Delsarte–Yudin bounds for 35 particles on the sphere S⁴ with the logarithmic repulsion −ln r

N = 35 classical particles lie on the unit sphere in ℝ⁵, and r is the chord between two. The energy E sums −ln r over all 595 pairs, and E₀ is its minimum.

Bounds are rounded outwards (lower ones down, upper ones up). Gaps come from the printed bounds, and shares of the gap are rounded so that they add up.

With t = x·y = 1 − r²/2, a pair has f(t) = −½ ln(2 − 2t). The zonal polynomials of S⁴ are P₁ = t, P₂ = (5t² − 1)/4, P₃ = (7t³ − 3t)/4, P₄ = (21t⁴ − 14t² + 1)/8, P₅ = (33t⁵ − 30t³ + 5t)/8, P₆ = (429t⁶ − 495t⁴ + 135t² − 5)/64, … By the addition theorem, each structure factor S_k = 1 + (2/35) Σ_pairs P_k(t) is a sum of squares. For h = Σ c_k P_k,
E = 612.5 c₀ − 17.5 h(1) + Σ_pairs (f − h) + 17.5 Σ_(k≥1) c_k S_k,
so E₀ ≥ 612.5 c₀ − 17.5 h(1) if h ≤ f and c₁, c₂, … ≥ 0.

Where should h touch f? The uniform moments are ⟨t^j⟩ = 0, 1/5, 0, 3/35, 0, 1/21, … If S₁ to S_m vanished, a particle's 34 partners would have Σ t^j = 35⟨t^j⟩ − 1 = −1, 6, −1, 2, −1, 2/3, … up to j = m. Rule m, the Gauss or Radau quadrature for these sums, puts w partners at each root t of a polynomial. As f's derivatives are nonnegative, its Hermite interpolant there is an h ≤ f. Each has c_k ≥ 0, and proves E₀ ≥ 17.5 Σ w f. The last column is the rule's own 1 + Σ w P_(m+1)(t), which no real configuration can make negative. All entries are calculated from the unrounded t and w.
m | polynomial | t (w) | f(t) | lower bound | S_(m+1)
1 | 34t + 1 | −1/34 (34) | −0.3611 | −214.9 | −7.5
2 | (t + 1)(33t − 5) | −1 (5.34), 5/33 (28.66) | −0.6931, −0.2644 | −197.42 | −7.4
3 | 29t² + 4t − 5 | −0.490 (15.4), 0.352 (18.6) | −0.5459, −0.1297 | −189.36 | −2.2
4 | (t + 1)(35t² − 2t − 5) | −1 (1.31), −0.350 (17.16), 0.408 (15.52) | −0.6931, −0.4968, −0.08477 | −188.172 | −0.94
5 | 21t³ + 14t² − 5t − 2 | −0.815 (3.25), −0.275 (16.28), 0.424 (14.47) | −0.6447, −0.4682, −0.07063 | −187.977 | 2.6
At m = 6, the rule has a root outside (−1, 1). Rule 5 has S₇ = 2.8, S₈ = −0.69, S₉ = 0.22, S₁₀ = 1.5, S₁₁ = 1.1.

For an explicit h of degree 5, round the nodes to −0.8, −0.8, −0.3, −0.3, 0.4, 0.4 (doubled where h is tangent). Calculated unrounded and shown to 6 decimals, f's divided differences are
order 0: −0.640467, −0.640467, −0.477756, −0.477756, −0.091161, −0.091161
order 1: 0.277778, 0.325422, 0.384615, 0.552278, 0.833333
order 2: 0.095289, 0.118386, 0.239519, 0.401507
order 3: 0.046193, 0.100944, 0.231412
order 4: 0.045625, 0.108723
order 5: 0.052581
h = −0.640467 + 0.277778(t + 0.8) + 0.095289(t + 0.8)² + 0.046193(t + 0.8)²(t + 0.3) + 0.045625(t + 0.8)²(t + 0.3)² + 0.052581(t + 0.8)²(t + 0.3)²(t − 0.4)
= −0.346974 + 0.497991t + 0.252382t² + 0.18916t³ + 0.140272t⁴ + 0.052581t⁵
= −0.284474 + 0.591579 P₁ + 0.276717 P₂ + 0.135407 P₃ + 0.053437 P₄ + 0.012747 P₅.
Here f − h = (t + 0.8)²(t + 0.3)²(t − 0.4)² f⁽⁶⁾(ξ)/720 ≥ 0, h(1) = 0.78541 and E₀ ≥ −187.99.

Rule 5 violates S₈ ≥ 0. Linear programs go further, with h ≤ f proved in interval arithmetic.
degree | k > 5 held at S_k ≈ 0 | nearest shells t (w) with w ≥ 0.01, uncertified | lower bound | next S_k ≤ −0.002 (k ≤ 20) | seconds
8 | 8 | −0.757 (3.41), −0.265 (15.87), 0.425 (14.38) | −187.969 | S₉ = −0.50 | 0.05
9 | 8, 9 | −0.595 (3.34), −0.246 (14.68), 0.426 (14.29) | −187.963 | – | 0.06

The best of 1000 numerical descents has, numerically, 35 inequivalent sites, with t from −0.996 to 0.580. Its verified energy gives −187.963 ≤ E₀ ≤ −187.778. Random positions average −164.51, so the correlation energy (the amount that the upper bound saves) is 23.27. Relative to the correlation energy, the gap is 117% at degree 1, 41% at 2, 6.8% at 3, 1.7% at 4, 0.86% at 5, 0.82% at 8 and 0.80% at 9.

Of the remaining gap of 0.185, Σ (f − h) supplies 51.1% (all shares are uncertified, and from unrounded values). Here the trial's pairs are assigned to the relaxed optimum's nearest shell in t:
r | partners, relaxed | partners, trial | share of gap
1.071 | 14.3 | 14.86 | 44.8%
1.578 | 14.7 | 12.23 | 5.1%
1.786 | 3.34 | 5.49 | 0.4%
1.944 | 1.69 | 1.43 | 0.8%
The S_k supply 48.9%. Forbidding P_k at degree 9 adds the last column to the relative gap. A 0 means zero within the solvers' tolerance.
k | c_k | relaxed S_k | trial S_k | share of gap | loss
1 | 0.593 | 0 | 0 | 0% | 683%
2 | 0.279 | 0 | 0.00040 | 1.1% | 100%
3 | 0.139 | 0 | 0.00085 | 1.1% | 34%
4 | 0.0562 | 0 | 0.011 | 6.0% | 5.7%
5 | 0.0138 | 0 | 0.20 | 25.7% | 0.80%
6 | 0 | 2.7 | 3.0 | 0% | 0
7 | 0 | 2.3 | 0.96 | 0% | 0
8 | 0.00152 | 0 | 0.79 | 11.4% | 0.059%
9 | 0.000976 | 0 | 0.39 | 3.6% | 0.027%

No slack term can exceed the gap, so a ground state has every r ≥ 0.48 (by interval bounds on the last f − h; the trial's least is 0.917) and S₁ ≤ 0.185/(17.5c₁) ≤ 0.018, or |Σx| ≤ 0.80.